An acceptor in a spherical valence band

The Luttinger parameters are γ₁ = 1 and γ₂ = γ₃ = 0.35. With spin-3/2 matrices J, in effective atomic units, H = 0.9375p² − 0.35(p·J)² − 1/r. Enclose E, the second level with total angular momentum F = 5/2 and odd parity, in the 3D continuum.

Bounds are rounded outwards (lower ones down, upper ones up), and each ε up to which W ≥ 0 is proved is rounded down. Gaps and percentages come from the printed numbers.

The bands' inverse masses are 0.3 and 1.7. The kinetic energy is ½p·Gp for a 12×12 matrix G, whose symmetric choice has eigenvalues −0.4 (×4), 1.35 (×6) and 2.75 (×2). The momenta commute, so 0.7iε_abc J_c can be added to G_ab for free, which makes them 0.3 (×10) and 4.5 (×2).

The kinetic energy is at least 0.15p², and the sector's second Coulomb level has n = 3, so E ≥ −1/(2·0.3·3²) ≥ −0.1852.

To prove E ≥ ε, show that H − ε has at most one negative eigenvalue. For a share t of the kinetic energy, write H − ε = [t(p² + λ²)/2 − 1/r] + W. The bracket is diagonal in the Sturmians, which are Coulomb functions with the common exponent λ and ⟨1/r⟩ = 1. Its entries are tλn − 1, with n = radial nodes + ℓ + 1, so only the first few are negative. W is a sum of squares ‖Xψ‖². Projecting each Xψ on a few Sturmians can only lower it, and leaves a finite matrix (Bazley–Fox).

Take t = 0.29, λ = 0.93 and ε = −0.1255, so that W = ½p·(G − 0.29)p + 0.0000895. Drop the last term, which is positive. Let c₁ to c₈ be ψ's coefficients on (nℓ) = 2p, 3p, 4p, 4f, 5p, 5f, 6p, 6f. The bracket is nonnegative on all others, and on these it gives
  −0.4606c₁² − 0.1909c₂² + 0.0788c₃² + 0.0788c₄² + 0.3485c₅² + 0.3485c₆² + 0.6182c₇² + 0.6182c₈².
Projected on n ≤ 5, the term in p·(G − t)p adds
  0.7764(c₁ + 0.4547c₂ − 0.1145c₃ + 1.134c₄ − 0.2025c₅ + 0.5011c₆ − 0.1071c₇ + 0.2126c₈)²
  + 0.8987(c₂ + 0.4436c₃ − 0.07810c₄ − 0.4453c₅ + 1.102c₆ − 0.2356c₇ + 0.4675c₈)²
  + 0.8316(c₃ − (4√14/85)c₄ + 0.004426c₅ − 0.001169c₆ − 0.5312c₇ + (20√14/71)c₈)²
  + 0.02979(c₄ + 0.2400c₆ − 0.05352c₈)²
  + 0.008660(c₅ − (6√14/85)c₆ + (2√7/7)c₇ − (18√7/85)c₈)²
  + 0.02357(c₆ + (√2/3)c₈)²
  + 0.002325(c₇)²
  + 0.01770(c₈)².
The sum has the diagonal 0.316, 0.868, 1.10, 1.14, 0.567, 1.66, 0.919, 1.80. Eliminating c₈ down to c₁ gives the pivots 1.80, 0.728, 1.48, 0.401, 1.04, 0.362, 0.0068, −0.413. With only one negative pivot, E ≥ −0.1255.

Now every square is projected on n ≤ N + 1. The upper bound is Rayleigh–Ritz's on n ≤ N, with its own λ, and both are checked in interval arithmetic.
N | functions | λ | t | lower | upper | gap/binding | seconds, given λ
3 | 2 | 0.9 | 0.298 | −0.1255 | −0.048 | 0.66 | 0.09
4 | 4 | 0.9 | 0.298 | −0.1232 | −0.064 | 0.51 | 0.09
6 | 8 | 0.9 | 0.29 | −0.11763 | −0.1148 | 0.024 | 0.09
8 | 12 | 0.9 | 0.288 | −0.11692 | −0.11644 | 0.0041 | 0.09
11 | 18 | 1.2 | 0.16 | −0.116737 | −0.116672 | 5.6e-4 | 0.1
15 | 26 | 1.5 | 0.1 | −0.1167001 | −0.1166902 | 8.5e-5 | 0.1
21 | 38 | 1.5 | 0.1 | −0.11669307 | −0.11669197 | 9.4e-6 | 0.1
29 | 54 | 2 | 0.058 | −0.116692217 | −0.116692119 | 8.4e-7 | 0.2
The binding energy obeys 0.116692119 ≤ −E ≤ 0.116692217, and relative gaps use its lower end. The earlier lower bounds fall short of the best upper one by 59% (heaviest mass) and 7.5% (the worked projection).

At N = 15 and λ = 1.5, a small t leaves more Sturmians with tλn < 1, and a large t makes W ≥ 0 fail sooner:
t | 1/(tλ) | W ≥ 0 is proved up to ε = | lower
0.01 | 66.7 | −0.0113 | none found
0.03 | 22.2 | −0.0338 | none found
0.06 | 11.1 | −0.0675 | −0.116704
0.1 | 6.67 | −0.1125 | −0.1167001
0.19 | 3.51 | −0.2138 | −0.2138

The best Ritz function's moments (uncertified) are ⟨1/r⟩ ≈ 0.233, ⟨r⟩ ≈ 5.92 and ⟨p²⟩ ≈ 0.712. The weights of ℓ = 1 and 3 are 0.6629 and 0.3371.

Other levels, bounded the same way:
sector | level | lower | upper | level − E ≥ | ≤
F = 3/2, even | 1 | −0.92852 | −0.92848 | −0.81183 | −0.81178
F = 3/2, odd | 1 | −0.38364 | −0.38360 | −0.26695 | −0.26690
F = 5/2, even | 1 | −0.16760 | −0.16758 | −0.05091 | −0.05088
F = 5/2, odd | 1 | −0.23028 | −0.23027 | −0.11359 | −0.11357

Varying a factor on γ₂ and γ₃:
factor | binding at least | at most
0.3 | 0.05736 | 0.05737
0.6 | 0.06858 | 0.06860
0.9 | 0.09742 | 0.09743
1 | 0.11669 | 0.11670